A donor with three different masses

The masses along x, y and z are 1, 2.5 and 10. In effective atomic units H = ½p_x² + 0.2p_y² + 0.05p_z² − 1/r. Enclose E, the lowest level with even parity under x → −x, odd parity under y → −y and even parity under z → −z, in the 3D continuum.

Bounds are rounded outwards (lower ones down, upper ones up). Gaps and percentages come from the printed numbers.

Lowering every inverse mass to 0.1 leaves a Coulomb level with n = 2, so E ≥ −1/(2·0.1·2²) ≥ −1.2500. The kinetic energy contains 0.05(p_x² + p_y² + p_z²) and 0.15(p_x² + p_y²). Each can take part of the charge, as a Coulomb problem in 3 and 2 dimensions with n ≥ 2 and 3/2. Shares in the ratio 0.4 : 0.675 give E ≥ −1/2.15 ≥ −0.4652. From above, the trial function r e^(−λr) with nℓ, abs(m) = 2p, 1 has ⟨H⟩ = 0.23λ² − 0.5λ, and λ = 1.1 gives E ≤ −0.2717.

To prove E ≥ ε, show that H − ε has no negative eigenvalue. For a share t of the kinetic energy, write H − ε = [t(p² + λ²)/2 − 1/r] + W. The bracket is diagonal in the Sturmians, which are Coulomb functions with the common exponent λ and ⟨1/r⟩ = 1. Its entries are tλn − 1, with n = radial nodes + ℓ + 1, so only the first few are negative. W is a sum of squares ‖Xψ‖². Projecting each Xψ on a few Sturmians can only lower it, and leaves a finite matrix (Bazley–Fox).

Take t = 0.1, λ = 2.8 and ε = −0.3921, so that W = 0.45p_x² + 0.15p_y² + 0.0001. Drop the last term, which is positive. Let c₁ to c₈ be ψ's coefficients on (nℓ, abs(m)) = (2p, 1), (3p, 1), (4p, 1), (4f, 3), (4f, 1), (5p, 1), (5f, 3), (5f, 1). The bracket is nonnegative on all others, and on these it gives
  −0.44c₁² − 0.16c₂² + 0.12c₃² + 0.12c₄² + 0.12c₅² + 0.4c₆² + 0.4c₇² + 0.4c₈².
Projected on n ≤ 4, the term in p_x² adds
  0.4800(c₁ + (3/8)c₂ − (√10/10)c₃ − (3/2)c₄ + (√15/10)c₅ − (3√5/40)c₆ − (3√2/8)c₇ + (√30/40)c₈)²
  + 0.4725(c₂ − (√5/5)c₆ − √2 c₇ + (√30/15)c₈)².
The term in p_y² adds
  0.4933(c₁ + (33/74)c₂ − (8√10/185)c₃ + (18/37)c₄ + 0.3768c₅ − (6√5/185)c₆ + (9√2/74)c₇ + (9√30/370)c₈)²
  + 0.5619(c₂ + (7√10/55)c₃ − (1/33)c₄ − (√15/165)c₅ − (4√5/55)c₆ + (3√2/11)c₇ + (3√30/55)c₈)²
  + 0.4811(c₃ − (√10/42)c₄ − (√6/42)c₅ + (√2/2)c₆ − (2√5/21)c₇ − (2√3/21)c₈)²
  + 0.2400(c₄ + (√2/4)c₇)²
  + 0.2400(c₅ + (√2/4)c₈)²
  + 0.2100(c₆)²
  + 0.2100(c₇)²
  + 0.2100(c₈)².
The sum has the diagonal 0.533, 1.04, 0.749, 1.56, 0.504, 0.976, 1.84, 0.784. Eliminating c₈ down to c₁ gives the pivots 0.784, 1.80, 0.917, 0.479, 1.36, 0.607, 0.577, 0.027. With no negative pivots, E ≥ −0.3921.

Now every square is projected on n ≤ N + 1 and ℓ ≤ max ℓ + 1. The upper bound is Rayleigh–Ritz's on n ≤ N, with its own λ, and both are checked in interval arithmetic.
N | max ℓ | functions | λ | t | lower | upper | gap/binding | seconds, given λ
2 | 1 | 1 | 2.8 | 0.099 | −0.42 | −0.271 | 0.48 | 0.04
3 | 2 | 2 | 2.1 | 0.099 | −0.372 | −0.271 | 0.32 | 0.04
4 | 3 | 5 | 2.3 | 0.099 | −0.327 | −0.3050 | 0.070 | 0.04
6 | 5 | 14 | 2.3 | 0.099 | −0.3148 | −0.3112 | 0.012 | 0.05
8 | 7 | 30 | 2.3 | 0.099 | −0.31328 | −0.31262 | 0.0021 | 0.05
11 | 10 | 70 | 2.3 | 0.099 | −0.313014 | −0.312883 | 4.2e-4 | 0.07
15 | 11 | 154 | 3 | 0.069 | −0.3129543 | −0.3129373 | 5.4e-5 | 0.1
21 | 13 | 336 | 3 | 0.069 | −0.3129478 | −0.3129454 | 7.7e-6 | 0.3
29 | 16 | 672 | 4 | 0.039 | −0.31294679 | −0.31294640 | 1.2e-6 | 1
The binding energy obeys 0.31294640 ≤ −E ≤ 0.31294679, and relative gaps use its lower end. The earlier lower bounds fall short of the best upper one by 299% (heaviest mass), 49% (split charge) and 25% (the worked projection).

At N = 15 and ε = −0.3129543, W = 0.4655p_x² + 0.1655p_y² + 0.0155p_z² + 0.0024543. Without the term in p_x², the bound is −0.53; without p_y², the bound is −0.81; without p_z², the bound is −0.327.

Keeping only the lowest angular momenta, at N = 15 and the same λ, with t searched afresh:
max ℓ | its weight in ψ at N = 29 (uncertified) | lower | upper
1 | 0.8823 | −0.375 | −0.271
3 | 0.1044 | −0.3205 | −0.3059
5 | 0.0116 | −0.31392 | −0.3117
7 | 0.0014 | −0.31309 | −0.31274
9 | 1.9e-4 | −0.312973 | −0.312910

The best Ritz function's moments (uncertified), with the first trial's in brackets, are ⟨1/r⟩ ≈ 0.626 (0.550), ⟨x²⟩ ≈ 1.80 (1.24), ⟨y²⟩ ≈ 2.85 (3.72), ⟨z²⟩ ≈ 0.377 (1.24), ⟨p_x²⟩ ≈ 0.172 (0.242), ⟨p_y²⟩ ≈ 0.946 (0.726) and ⟨p_z²⟩ ≈ 0.752 (0.242).

Other levels, bounded the same way:
sector | level | lower | upper | level − E ≥ | ≤
even in x, even in y, even in z | 1 | −1.29417 | −1.29391 | −0.98123 | −0.98096
even in x, even in y, odd in z | 1 | −0.50595 | −0.50591 | −0.19301 | −0.19296
even in x, odd in y, odd in z | 1 | −0.19134 | −0.19132 | 0.12160 | 0.12163

The sector's lowest level of H + gp_z² is concave in g, and its slope is the mean ⟨p_z²⟩. So the chords between lower bounds at ±g and E ≤ −0.31294640 enclose that mean.
g | lower at g | lower at −g | mean ≥ | ≤
0.01 | −0.30596028 | −0.32113313 | 0.69 | 0.82
0.002 | −0.31146631 | −0.31447456 | 0.740 | 0.765
0.0002 | −0.31279667 | −0.31309738 | 0.7486 | 0.7549